Josephson array at offset charge 1/2 on the stacked triangular lattice: moment bootstrap

On the infinite stacked triangular lattice (triangular layers directly above one another), each site has a phase θ and an integer charge n = −i∂/∂θ. A site has 6 in-plane bonds and 2 interlayer bonds. With ν = n − 1/2 and θ_ij = θ_i − θ_j,
H = ½ Σ ν_i² + 0.1 Σ_⟨ij⟩ ν_i ν_j − 0.02 Σ_in-plane cos θ_ij − 0.005 Σ_interlayer cos θ_ij.
Bound the ground-state energy per site, e.

Bounds and proved ranges are rounded outwards (lower ends down, upper ends up). Gaps come from the rounded bounds.

A first lower bound is an uncertainty relation. Let C + iS = 0.02 Σ_in-plane exp i(θ − θ_j) + 0.005 Σ_interlayer exp i(θ − θ_j) around a site, so that C² + S² ≤ 0.0169. For A = ν − i(10/3)S, A†A ≥ 0 reads ν² ≥ (10/3)C − (100/9)S². Using 2ν_i ν_j ≥ −ν_i² − ν_j², a site's energy is at least 0.1ν² − ½C ≥ (10/9)C² − (1/6)C − 169/9000, so e ≥ −0.026. Using instead ν² ≥ 1/4 and C ≤ 0.13 gives −0.04.

Trial states give the upper bounds 0.0751 from a mean-field product with ⟨n⟩ = 0.00 to 1.00 and |⟨exp iθ⟩| = 0.00; 0.0746 from a product of clusters of 4 sites.

The bootstrap works with the moments of a large periodic lattice's ground state, which stays a ground state when averaged over the space group, complex conjugation, the global phase and (θ, ν) → (−θ, −ν). Let 1 be a neighbour of site 0 across an in-plane bond and 2 be a neighbour across an interlayer bond, and average over the choices. Products are Weyl-ordered. Then
e = ½⟨ν²⟩ + 0.3⟨ν₀ν₁⟩ + 0.1⟨ν₀ν₂⟩ − 0.06⟨cos(θ₀ − θ₁)⟩ − 0.005⟨cos(θ₀ − θ₂)⟩.
Minimizing this under constraints that the ground state obeys gives a lower bound. For any operators O, the matrix ⟨O†O′⟩ is positive (positivity), and ⟨[H, O]⟩ = 0 (stationarity). As no O can lower the energy, the matrix G(O, O′) = ½⟨O†[H, O′] + O′†[H, O]⟩ is positive too (stability). For example,
G(ν, ν) = 0.06⟨cos(θ₀ − θ₁)⟩ + 0.005⟨cos(θ₀ − θ₂)⟩
G(exp(iθ), exp(iθ)) = 1/2

The first rung is positivity for the operators 1, ν₀, and ν_j and exp ±iθ_0j for the 8 neighbours j of site 0. Later rungs add stationarity and stability, which grow with the moments in use, and these groups of operators (not counting any that the first rung has):
phases (9 operators): exp iθ within one step
doubles (16 operators): exp 2iθ_ij on bonds at site 0
kicks (50 operators): exp iθ_i times 1, ν_i, ν_j or exp iθ_ij on the same bonds
currents (32 operators): ν_i exp ±iθ_ij there
integers: ⟨O†N(N − 1)O′⟩ is positive for phase factors O, as N = n₀ or n₀ + n_j is a whole number
Each dual certificate is checked in interval arithmetic. Its residual is controlled by a priori bounds from ⟨ν²⟩ ≤ 3.0, which holds because e is at most the energy of n = 0.

Each row keeps the earlier constraints. Where there was a choice, the first column shows the gap that each candidate would leave, and the best was taken. Gaps to 0.0746 are relative to the best trial state's gain over the state n = 0, which is 0.225 − 0.0746 = 0.1504.
gap if added | added | moments | largest matrix | e ≥ | gap | seconds (other candidates excluded)
– | first rung | 20 | 26 | −0.0040 | 52% | 0.02
phases 52%, doubles 51%, kicks 50%, currents 50%, integers 16%, stationarity 52%, stability 52% | integers | 136 | 26 | 0.0511 | 16% | 0.06
phases 16%, doubles 14%, kicks 13%, currents 13%, stationarity 16%, stability 16% | kicks | 162 | 50 | 0.0552 | 13% | 0.1
phases 13%, doubles 13%, currents 13%, stationarity 13%, stability 13% | phases | 162 | 50 | 0.0552 | 13% | 0.1
doubles 13%, currents 13%, stationarity 13%, stability 13% | doubles | 169 | 50 | 0.0552 | 13% | 0.1
currents 13%, stationarity 13%, stability 13% | currents | 174 | 74 | 0.0555 | 13% | 0.2
stationarity 13%, stability 13% | stationarity | 174 | 74 | 0.0555 | 13% | 0.2
– | stability | 895 | 74 | 0.0555 | 13% | 4
The last rung has 47 stationarity equations. Its gap is 50% without integers and still 13% without any one of currents, doubles, stationarity, stability, phases or kicks.

Some optimal moments of the first and last rungs follow. They are uncertified, and quantities at an optimum use their unrounded values. Extremizing a moment on the last rung, with the energy held below the best trial state's, proves a range for it. A dash marks a first-rung moment that isn't in e, or a range that wasn't calculated.
moment | first rung | last rung | proved range
⟨ν²⟩ | 0.009 | 0.250 | 0.249 to 0.328
⟨cos(θ₀ − θ₁)⟩ | 0.12 | 0.23 | −0.01 to 0.39
⟨cos(θ₀ − θ₂)⟩ | 0.14 | 0.09 | −0.42 to 0.44
⟨ν₀ν₁⟩ | −0.001 | −0.112 | –
⟨cos(2θ₀ − 2θ₁)⟩ | – | −0.016 | –
In all, 0.0555 ≤ e ≤ 0.0746.

With integers, kicks, phases, doubles and currents added, at other Josephson couplings:
factor | e ≥ | trial state's e | ⟨ν²⟩
1/4 | 0.062 | 0.075 | 0.249 to 0.302
1/2 | 0.060 | 0.075 | 0.249 to 0.307
2 | 0.037 | 0.074 | 0.24 to 0.41
4 | −0.012 | 0.036 | 0.24 to 0.52